Two-electron density-matrix bounds for BeH₃⁻, (6e, 7o)

The model geometry is planar D3h, with these bond lengths in Å: each Be–H 1.43. H is the Coulomb Hamiltonian of 6 electrons in the 7 natural orbitals of a ¹A₁ CASSCF/6-31G solution, with 1 inner orbital (1 a₁) kept full. This finite model is defined by its integrals in double precision, and its lower bounds say nothing about the continuum.

Orbitals (C2v labels; main atomic weights):
1 (a₁): σ(Be–H); H 1s 58%, Be 2s 42%
2 (a₁): σ(Be–H1); H1 1s 57%, H2/H3 1s 28%
3 (b₂): σ(Be–H2, Be–H3); H2/H3 1s 85%, Be 2p 15%
4 (a₁): σ*(Be–H); Be 2s 57%, H 1s 41%
5 (a₁): σ*(Be–H1); Be 2p 82%, H1 1s 10%
6 (b₂): on Be; Be 2p 81%, H2/H3 1s 15%
7 (b₁): Be 2pπ

The determinant Φ with occupations |2220000⟩ lies at −16.3175 hartree. E is H's lowest singlet eigenvalue, in millihartree (mEh) from there, and −E will be called the correlation energy. How closely does each positivity condition bound E, and what does it forbid?

Energy bounds are rounded outwards (lower ones down, upper ones up). The gaps and percentages that follow come from the printed numbers, and are rounded down where marked ≥.

⟨H⟩ is linear in the one- and two-electron density matrices (the moments), so its minimum under conditions that every state obeys is a lower bound, here certified in interval arithmetic. The minimizing moments are called the optimum. With annihilators a, occupations n = a†a and their total N, ⟨B†B⟩ ≥ 0 for any linear combination B of monomials aa (D), a†a† (Q) or a†a (G). For aaa (T1) or a†aa (T2), the three-electron terms cancel in ⟨B†B + BB†⟩ ≥ 0. The moments are spin-invariant, and obey the sum rules ⟨X(N − 6)⟩ = ⟨XS_z⟩ = 0 for X = 1 or a†a. So the 6 electrons form 6 singlet and 9 triplet pairs, and the 8 holes 10 and 18. The 245 distinct moments fill blocks of these sizes.
operators | A₁ | A₂ | B₁ | B₂
D, Q, spin 0 | 14 | 2 | 4 | 8
D, Q, spin 1 | 7 | 2 | 4 | 8
G, spin 0 | 21 | 4 | 8 | 16
G, spin 1 | 21 | 4 | 8 | 16
T1, spin 1/2 | 40 | 16 | 20 | 36
T1, spin 3/2 | 8 | 8 | 7 | 12
T2, spin 1/2 | 124 | 48 | 61 | 110
T2, spin 3/2 | 48 | 24 | 27 | 48

H couples Φ by V = 88 mEh to a function with occupations |1121100⟩ that lies Δ = 1740 above it, so those two alone reach about Δ/2 − √(V² + Δ²/4) = −4.4. Full CI (152 ¹A₁ functions) gives a state Ψ with the leading weights |2220000⟩ 0.970, |1121100⟩ 0.0041, |1211010⟩ 0.0041, |2020200⟩ 0.0027, |2200020⟩ 0.0027, |0220002⟩ 0.0026 and occupations 1.981, 1.979, 1.979, 0.023, 0.017, 0.017, 0.006. Ψ proves E ≤ −41.4066 and is numerically exact, so a lower bound's gap to that is its own slack. Among cheaper upper bounds, CISD (35 functions) gives −40.39, CISDT (80 functions) gives −40.65 and CISDTQ (130 functions) gives −41.3994.

In the ladder, Pauli caps each spin orbital at one electron. An eigenvalue is the least value of a condition's mean square over B with coefficients of norm 1, and the last column has those below −10⁻⁵ of the next two conditions, at each optimum.
conditions | E ≥ | gap | gap over −E | seconds | eigenvalues
D | −1261 | 1219.5934 | 2945% | 0.05 | Q −1.2, G −2.7
D+Pauli | −1147 | 1105.5934 | 2670% | 0.05 | Q −0.98, G −1.7
DQ | −82.6 | 41.1934 | 99.5% | 0.07 | G −0.090, T1 −0.044
DG | −49.35 | 7.9434 | 19% | 0.1 | Q −0.016, T1 −0.017
DQG | −47.31 | 5.9034 | 14% | 0.2 | T1 −0.0065, T2 −0.011
DQG+T1 | −42.682 | 1.2754 | 3.1% | 0.3 | T2 −0.0023
DQG+T2 | −41.4601 | 0.0535 | 0.13% | 1.2 | –
DQG+T1+T2 | −41.4596 | 0.0530 | 0.13% | 1 | –

D alone lets orbital 1 [σ(Be–H)] hold 2.87 electrons, and Pauli closes 9.3% of the D gap.

The D+Pauli optimum violates Q, for example on orbitals 1 [σ(Be–H)] and 3 [σ(Be–H2, Be–H3)]. Take B₁ = a†₁↑a†₁↓ and B₂ = a†₃↑a†₃↓.
rounded mean of | Ψ | D+Pauli
B₁†B₁ = (1−n₁↑)(1−n₁↓) = 1 − n₁↑ − n₁↓ + n₁↑n₁↓ | 0.005 | 0.401
B₂†B₂ = (1−n₃↑)(1−n₃↓) = 1 − n₃↑ − n₃↓ + n₃↑n₃↓ | 0.006 | 0.144
B₁†B₂ = a₁↓a₁↑a†₃↑a†₃↓ = a†₃↑a†₃↓a₁↓a₁↑ | 0.003 | −0.802
In the last column the cross term's size exceeds the Cauchy–Schwarz limit √(0.401×0.144) = 0.240. For B = B₁ + B₂, ⟨B†B⟩ = 0.401 + 0.144 − 2×0.802 = −1.059, against 0.017 in Ψ. In all, Q closes 96% of the D+Pauli gap. Imposing this 2×2 block alone gives E ≥ −1128, or 1.8% of the gain from Q. All of Q on these 2 orbitals gives E ≥ −1089, or 5.4% of that gain.

The DQ optimum violates G, for example on orbital 7 [Be 2pπ]. For B = a†₇↑a₇↓, B†B = (1−n₇↑)n₇↓ = n₇↓ − n₇↑n₇↓ has the rounded mean 0.000 in Ψ, but −0.020 in that optimum. In all, G closes 86% of the DQ gap. Imposing this inequality alone gives E ≥ −80.8, or 5.1% of the gain from G.

The DG optimum violates Q, for example on orbitals 2 [σ(Be–H1)], 3 [σ(Be–H2, Be–H3)] and 5 [σ*(Be–H1)]. Take B₁ = a†₅↑a†₅↓, B₂ = a†₃↑a†₃↓ and B₃ = a†₂↑a†₂↓.
rounded mean of | Ψ | DG
B₁†B₁ = (1−n₅↑)(1−n₅↓) = 1 − n₅↑ − n₅↓ + n₅↑n₅↓ | 0.9874 | 0.9866
B₂†B₂ = (1−n₃↑)(1−n₃↓) = 1 − n₃↑ − n₃↓ + n₃↑n₃↓ | 0.0062 | 0.0077
B₃†B₃ = (1−n₂↑)(1−n₂↓) = 1 − n₂↑ − n₂↓ + n₂↑n₂↓ | 0.0062 | 0.0077
B₁†B₂ = a₅↓a₅↑a†₃↑a†₃↓ = a†₃↑a†₃↓a₅↓a₅↑ | −0.0181 | −0.0265
B₁†B₃ = a₅↓a₅↑a†₂↑a†₂↓ = a†₂↑a†₂↓a₅↓a₅↑ | −0.0520 | −0.0585
B₂†B₃ = a₃↓a₃↑a†₂↑a†₂↓ = a†₂↑a†₂↓a₃↓a₃↑ | 0.0026 | −0.0055
For B = B₁ + 7B₂ + 9B₃, the last column gives ⟨B†B⟩ = 0.9866 + 49×0.0077 + 81×0.0077 − 14×0.0265 − 18×0.0585 − 126×0.0055 = −0.1294, against 0.9316 in Ψ. In all, Q closes 26% of the DG gap. Imposing this 3×3 block alone gives E ≥ −49.33, or 1.0% of the gain from Q. All of Q on these 3 orbitals gives E ≥ −49.33, or 1.0% of that gain.

The DQG optimum violates T1, for example on orbitals 1 [σ(Be–H)], 2 [σ(Be–H1)], 4 [σ*(Be–H)], 5 [σ*(Be–H1)] and 7 [Be 2pπ]. Take B₁ = a₇↑a₅↓a₂↑ and B₂ = a₇↑a₄↓a₁↑ (braces are anticommutators).
rounded mean of | Ψ | DQG
{B₁†, B₁} = n₂↑n₅↓n₇↑ + (1−n₂↑)(1−n₅↓)(1−n₇↑) = 1 − n₂↑ − n₅↓ − n₇↑ + n₂↑n₅↓ + n₂↑n₇↑ + n₅↓n₇↑ | 0.0054 | 0.0047
{B₂†, B₂} = n₁↑n₄↓n₇↑ + (1−n₁↑)(1−n₄↓)(1−n₇↑) | 0.0038 | 0.0001
{B₁†, B₂} = [n₇↑ + (1−n₇↑)]a†₂↑a†₅↓a₄↓a₁↑ = a†₂↑a†₅↓a₄↓a₁↑ | −0.0027 | −0.0023
In the last column the cross term's size exceeds the Cauchy–Schwarz limit √(0.0047×0.0001) = 0.0007. For B = B₁ + 2B₂, ⟨B†B + BB†⟩ = 0.0047 + 4×0.0001 − 4×0.0023 = −0.0041, against 0.0098 in Ψ. In all, T1 closes 78% of the DQG gap. Imposing this 2×2 block alone gives E ≥ −47.29, or 0.4% of the gain from T1. All of T1 on these 5 orbitals gives E ≥ −46.74, or 12% of that gain.

The DQG optimum violates T2, for example on orbitals 1 [σ(Be–H)], 2 [σ(Be–H1)], 4 [σ*(Be–H)] and 5 [σ*(Be–H1)]. Take B₁ = a†₄↑a₂↑a₁↑ and B₂ = a†₁↓a₅↓a₁↑.
rounded mean of | Ψ | DQG
{B₁†, B₁} = n₁↑n₂↑(1−n₄↑) + (1−n₁↑)(1−n₂↑)n₄↑ = n₄↑ + n₁↑n₂↑ − n₁↑n₄↑ − n₂↑n₄↑ | 0.9760 | 0.9840
{B₂†, B₂} = n₁↑(1−n₁↓)n₅↓ + (1−n₁↑)n₁↓(1−n₅↓) | 0.0047 | 0.0000
{B₁†, B₂} = −[n₁↑ + (1−n₁↑)]a†₁↓a†₂↑a₅↓a₄↑ = −a†₁↓a†₂↑a₅↓a₄↑ | −0.0321 | −0.0374
In the last column B₂ has a mean square of about zero, which by Cauchy–Schwarz leaves no room for such a cross term. For B = B₁ + 17B₂, ⟨B†B + BB†⟩ = 0.9840 + 289×0.0000 − 34×0.0374 = −0.2876, against 1.2429 in Ψ. In all, T2 closes 99.1% of the DQG gap. Imposing this 2×2 block alone gives E ≥ −47.24, or 1.2% of the gain from T2. All of T2 on these 4 orbitals gives E ≥ −46.34, or 17% of that gain.

The DQG+T1 optimum violates T2, for example on orbitals 1 [σ(Be–H)], 2 [σ(Be–H1)] and 3 [σ(Be–H2, Be–H3)]. Take B₁ = a†₃↓a₃↑a₂↑, B₂ = a†₂↓a₂↑a₁↑ and B₃ = a†₁↓a₂↑a₁↑.
rounded mean of | Ψ | DQG+T1
{B₁†, B₁} = n₂↑n₃↑(1−n₃↓) + (1−n₂↑)(1−n₃↑)n₃↓ = n₃↓ + n₂↑n₃↑ − n₂↑n₃↓ − n₃↑n₃↓ | 0.00265 | 0.00320
{B₂†, B₂} = n₁↑n₂↑(1−n₂↓) + (1−n₁↑)(1−n₂↑)n₂↓ | 0.00199 | 0.00226
{B₃†, B₃} = n₁↑(1−n₁↓)n₂↑ + (1−n₁↑)n₁↓(1−n₂↑) | 0.00240 | 0.00138
{B₁†, B₂} = −[n₂↑ + (1−n₂↑)]a†₂↓a†₃↑a₃↓a₁↑ = −a†₂↓a†₃↑a₃↓a₁↑ | 0.00195 | 0.00156
{B₁†, B₃} = −[n₂↑ + (1−n₂↑)]a†₁↓a†₃↑a₃↓a₁↑ = −a†₁↓a†₃↑a₃↓a₁↑ | 0.00234 | 0.00214
{B₂†, B₃} = −[n₁↑n₂↑ − (1−n₁↑)(1−n₂↑)]a†₁↓a₂↓ = (1 − n₁↑ − n₂↑)a†₁↓a₂↓ | 0.00195 | 0.00156
For B = B₁ + B₂ − 2B₃, the last column gives ⟨B†B + BB†⟩ = 0.00320 + 0.00226 + 4×0.00138 + 2×0.00156 − 4×0.00214 − 4×0.00156 = −0.00070, against 0.00098 in Ψ. In all, T2 closes 96% of the DQG+T1 gap. Imposing this 3×3 block alone gives E ≥ −42.667, or 1.2% of the gain from T2. All of T2 on these 3 orbitals gives E ≥ −42.637, or 3.7% of that gain.

The optima's moments, here and above, are uncertified. In this selection, n with no arrow counts both spins, and S is an orbital's spin.
rounded mean of | Ψ | DQG+T1+T2 | DQG+T1 | DQG | DQ
n₁ | 1.981 | 1.981 | 1.980 | 1.977 | 1.961
n₂, n₃ | 1.979 | 1.979 | 1.977 | 1.974 | 1.951
n₄ | 0.023 | 0.023 | 0.023 | 0.024 | 0.039
n₅, n₆ | 0.017 | 0.017 | 0.017 | 0.020 | 0.026
n₇ | 0.006 | 0.006 | 0.009 | 0.011 | 0.046
a†₅↑a†₅↓a₂↓a₂↑ | −0.052 | −0.052 | −0.053 | −0.056 | −0.103
a†₇↑a†₇↓a₁↓a₁↑ | −0.051 | −0.051 | −0.055 | −0.073 | −0.158
a†₄↑a†₄↓a₂↓a₂↑ | −0.043 | −0.043 | −0.043 | −0.048 | −0.087
S₄·S₅ | −0.005 | −0.005 | −0.004 | −0.005 | −0.014

So −41.4596 ≤ E ≤ −41.4066. CISD provably holds at least 40.39/47.31 ≥ 85.3% of the correlation energy by DQG, and 40.39/41.4596 ≥ 97.4% by DQG+T1+T2.